Ising model on the Shastry–Sutherland lattice, with J₁, J₂, W and h

The infinite Shastry–Sutherland lattice has sites (1,−2), (−2,−1), (2,1), (−1,2), repeated with periods (6,0) and (0,6), with metric R² = x² + y². Each site has a spin σ = ±1, and H = Σ J σᵢσⱼ + Σ W σᵢσⱼσₖ − Σ h σᵢ, counting each pair once, with couplings labelled by symmetry class. W acts on every image of the triangle (4,−1), (2,1), (−1,2) (2 per site).

class | R² | example | pairs per site
1 | 8 | (4,−1) to (2,1) | 1/2
2 | 10 | (2,1) to (−1,2) | 2

Bound the ground-state energy per site, E₀, for (J₁, J₂, W, h) = (6, −1, 2, 1), (4, 1, 1, 1), (6, 5, −2, 12), (5, 3, −2, 6) and (4, 2, −1, 1).

With spatial averages M = ⟨σ⟩, C = ⟨σᵢσⱼ⟩ and T = ⟨σᵢσⱼσₖ⟩, the energy per site is E = (1/2)J₁C₁ + 2J₂C₂ + 2WT − hM. An inequality that holds in every state of a small cluster can be averaged over all the cluster's symmetry images. That makes it a linear constraint on these moments in any configuration, periodic or not. Below, a, b, c, … are the values on a cluster's sites, in order, and brackets give the classes of their pairs. Each step adds a constraint that the last optimum violates, and minimizes E again. The steps were picked from a wider search, with the final certificate known.

For (6, −1, 2, 1), E = −M + 3C₁ − 2C₂ + 4T. Term by term, E ≥ −10 at the moments (M, C₁, C₂, T) = (1, −1, 1, −1).
On the pair a (4,−1), b (2,1) [in class 1], L₁ = ⟨(1−a)(1−b)⟩ = 1 − 2M + C₁ ≥ 0. It was −2 at the last optimum; now linear programming gives E ≥ −9 at (0, −1, 1, −1).
On the triangle a (2,1), b (−1,2), c (1,4) [bc in class 1; ab, ac in 2], ⟨(b+c−a)²⟩ = 3 + 2C₁ − 4C₂ ≥ 1, as the sum is odd, so L₂ = 1 + C₁ − 2C₂ ≥ 0. It was −2; now E ≥ −7 at (0, −1, 0, −1).
On (4,−1), (2,1), (−1,2) [ab in class 1; abc in T], ⟨(1−a)(1−b)(1+c) + (1+a)(1+b)(1+c)⟩ = 2 + 2M + 2C₁ + 2T, so L₃ = 1 + M + C₁ + T ≥ 0. It was −1; now E ≥ −6 at (1/3, −1/3, 1/3, −1).
On (4,−1), (2,1), (−1,2) [bc in class 2; abc in T], ⟨(1−a)(1−b)(1+c) + (1−a)(1+b)(1−c)⟩ = 2 − 2M − 2C₂ + 2T, so L₄ = 1 − M − C₂ + T ≥ 0. It was −2/3; now E ≥ −24/5 at (1/5, −3/5, 1/5, −3/5).
On a (4,−1), b (2,1), c (−1,2), d (1,4), add these lines, whose means follow the arrows:
  cd → C₁
  abc + abd → 2T
Over 2⁴ states the least sum is −1, so L₅ = 1 + C₁ + 2T ≥ 0. It was −4/5; now E ≥ −10/3 at (1/3, −1/3, 1/3, −1/3).
The certificate is E + 10/3 = (1/3)L₁ + (5/6)L₂ + (1/3)L₄ + (11/6)L₅, in which no term is negative. From above, a search of periodic cells suggests σ = −1 only where y ≡ 1, 2 mod 9 (12-site cell). Per cell 4 of 6 and 8 of 24 pairs are antiparallel, which matches the optimum, so E₀ = −10/3.
Relative to the ordering energy (a uniformly random configuration’s energy minus this one’s), 10/3, the gap went 200%, 170%, 110%, 80%, 44%, 0, and dropping one constraint reopens it to 20% (L₁), 50% (L₂), 20% (L₄) or 44% (L₅). For general couplings the multipliers are (J₁ + 2J₂ − 2W + 2h)/6 on L₁, (J₁ − 4J₂ − 2W − h)/6 on L₂, (2W + h − J₁ − 2J₂)/3 on L₄ and (J₁ + 2J₂ + 4W − h)/6 on L₅. Varying h alone, the proof holds for 0 ≤ h ≤ 6. Above 6 the structure is beaten by σ = −1 only where x + y ≡ 1 mod 3 (4-site cell), with moments (1/2, 0, 0, −1/2).

For (4, 1, 1, 1), E = −M + 2C₁ + 2C₂ + 2T. With L₁ to L₅, E ≥ −4 at (0, −1, −1, 0).
On the sites of L₂, (a+b+c)² ≥ 1 gives L₆ = 1 + C₁ + 2C₂ ≥ 0. It was −2; now E ≥ −3 at (1, 1, −1, −1).
On (2,1), (−1,2) [in class 2], L₇ = ⟨(1−a)(1−b)⟩ = 1 − 2M + C₂ ≥ 0. It was −2; now E ≥ −7/3 at (1/3, −1/3, −1/3, −1/3).
The certificate is E + 7/3 = (1/6)L₁ + L₅ + (5/6)L₆ + (1/3)L₇. Take σ = −1 only where y ≡ 1, 5 mod 9 (12-site cell). Per cell 4 of 6 and 16 of 24 pairs are antiparallel, which matches the optimum, so E₀ = −7/3.
Relative to the ordering energy, 7/3, the gap went 71%, 29%, 0, and dropping one constraint reopens it to 7.1% (L₁), 57% (L₅), 71% (L₆) or 29% (L₇). As M = 1/3 − (1/6)L₁ + (1/6)L₆ − (1/3)L₇, any configuration within ε of E₀ has 1/3 − ε ≤ M ≤ 1/3 + (1/5)ε.

For (6, 5, −2, 12), E = −12M + 3C₁ + 10C₂ − 4T. With L₁ to L₇, E ≥ −37/3 at (1/3, −1/3, −1/3, 1).
On the sites of L₄, ⟨(1−a)(1−b)(1−c) + (1−a)(1+b)(1+c)⟩ = 2 − 2M + 2C₂ − 2T, so L₈ = 1 − M + C₂ − T ≥ 0. It was −2/3; now E ≥ −29/3 at (1/3, −1/3, −1/3, 1/3).
On the sites of L₅, add:
  −(a + b + c + d) → −4M
  ab + cd → 2C₁
  bc + bd → 2C₂
  −(abc + abd) → −2T
Over 2⁴ states the least sum is −2, so L₉ = 1 − 2M + C₁ + C₂ − T ≥ 0. It was −2/3; now E ≥ −43/5 at (1/5, 1/5, −3/5, 1/5).
On a (1,−2), b (−2,−1), c (2,1), d (−1,2), e (1,4), add:
  −(a + c) − 2(b + d + e) → −8M
  2de → 2C₁
  2(bd + ce) + ab + ac + cd → 7C₂
  ad − bc → 0, in a further class 3, with R² = 20
  −2bde → −2T
Over 2⁵ states the least sum is −5, so L₁₀ = 5 − 8M + 2C₁ + 7C₂ − 2T ≥ 0. It was −4/5; now E ≥ −23/3 at (1/3, 1/3, −1/3, 1/3).
The certificate is E + 23/3 = (1/6)L₇ + L₈ + (2/3)L₉ + (7/6)L₁₀. Take σ = −1 only where x − y ≡ 0, 1, 8 mod 9 (12-site cell). Per cell 2 of 6 and 16 of 24 pairs are antiparallel, which matches the optimum, so E₀ = −23/3.
Relative to the ordering energy, 23/3, the gap went 61%, 26%, 12%, 0, and dropping one constraint reopens it to 1.7% (L₇), 8.7% (L₈), 6.2% (L₉) or 12% (L₁₀). The simpler choice of σ = −1 only where x ≡ 1 mod 2 (4-site cell) has moments (0, 1, −1, 0), so the certificate's nonzero term is L₉ = 1, and it lies (2/3)·1 = 2/3 above the lower bound.

For (5, 3, −2, 6), E = −6M + (5/2)C₁ + 6C₂ − 4T. With L₁ to L₁₀, E ≥ −131/26 at (1/13, 1/13, −7/13, 5/13).
On a (1,−2), b (−2,−1), c (4,−1), d (−4,1), e (2,1), f (−1,2), g (1,4), add:
  −(a + d + f) − 2(c + e) − 3g → −10M
  2ce + bd + fg → 4C₁
  2(ac + ae + df + ef + eg) + ab + bf → 12C₂
  ad − bg → 0, in a further class 5, with R² = 34
  −(abd + bfg) − 2(cef + dfg) → −6T
Over 2⁷ states the least sum is −8, so L₁₁ = 4 − 5M + 2C₁ + 6C₂ − 3T ≥ 0. It was −8/13; now E ≥ −29/6 at (−1/3, −1/3, −1/3, 1).
On the sites of L₅, add:
  cd → C₁
  −(abc + abd) → −2T
Over 2⁴ states the least sum is −1, so L₁₂ = 1 + C₁ − 2T ≥ 0. It was −4/3; now E ≥ −83/18 at (1/9, 1/9, −1/3, 5/9).
The certificate is E + 83/18 = (5/9)L₈ + (7/9)L₉ + (7/9)L₁₁ + (1/6)L₁₂. Take σ = −1 only at (−2,−7), (10,−7), (−4,−5), (5,−4), (1,−2), (7,−2), (−2,−1), (2,1), (−7,2), (−1,2), (−5,4), (4,5), (2,7), (8,7), (−7,8), (7,10), with periods (18,0), (0,18) (36-site cell). Per cell 8 of 18 and 48 of 72 pairs are antiparallel, which matches the optimum, so E₀ = −83/18.
Relative to the ordering energy, 83/18, the gap went 9.3%, 4.8%, 0, and dropping one constraint reopens it to 6.9% (L₈), 8.4% (L₉), 9.3% (L₁₁) or 4.8% (L₁₂). For general couplings the multipliers are (5h − 7J₁ − 6J₂ − 14W)/9 on L₈, (J₁ − 12J₂ + 2W + 7h)/9 on L₉, (J₁ + 6J₂ + 2W − 2h)/9 on L₁₁ and (J₁ − 4W − 2h)/6 on L₁₂. Varying h alone, the proof holds for 5 ≤ h ≤ 13/2. Above 13/2 the structure is beaten by σ = −1 only where x − y ≡ 0, 1, 8 mod 9 (12-site cell), with moments (1/3, 1/3, −1/3, 1/3).

For (4, 2, −1, 1), E = −M + 2C₁ + 4C₂ − 2T. With L₁ to L₁₂, E ≥ −3 at (−1/5, 1/5, −3/5, 3/5).
On a (−1,−4), b (1,−2), c (−2,−1), d (4,−1), e (−4,1), f (2,1), g (−1,2), k (1,4), add:
  b + c + f + g − (a + d + e + k) → 0
  2(ab + ce + df + gk) → 8C₁
  3(ac + bc + bd + bf + cg + eg + fg + fk) → 24C₂
  ad + ae + dk + ek − (af + be + ck + dg) → 0, in class 5
  −(abd + ace + dfk + egk) − 3(abf + bce + cgk + dfg) → −16T
Over 2⁸ states the least sum is −16, so L₁₃ = 2 + C₁ + 3C₂ − 2T ≥ 0. It was −4/5; now E ≥ −8/3 at (0, −1/3, −1/3, 1/3).
The certificate is E + 8/3 = (3/4)L₆ + (1/2)L₉ + (1/12)L₁₂ + (2/3)L₁₃. Take σ = −1 only at (−2,−1), (2,1), (−7,2), (−1,2), (5,2), (1,10), with periods (6,6), (−6,12) (12-site cell). Per cell 4 of 6 and 16 of 24 pairs are antiparallel, which matches the optimum, so E₀ = −8/3.
Relative to the ordering energy, 8/3, the gap went 13%, 0, and dropping one constraint reopens it to 20% (L₆), 2.5% (L₉), 3.1% (L₁₂) or 13% (L₁₃). As T = 1/3 + (1/2)L₆ − (1/6)L₁₂ − (1/3)L₁₃, any configuration within ε of E₀ has 1/3 − 2ε ≤ T ≤ 1/3 + (2/3)ε.

The searches whose results were kept took 0.4 s.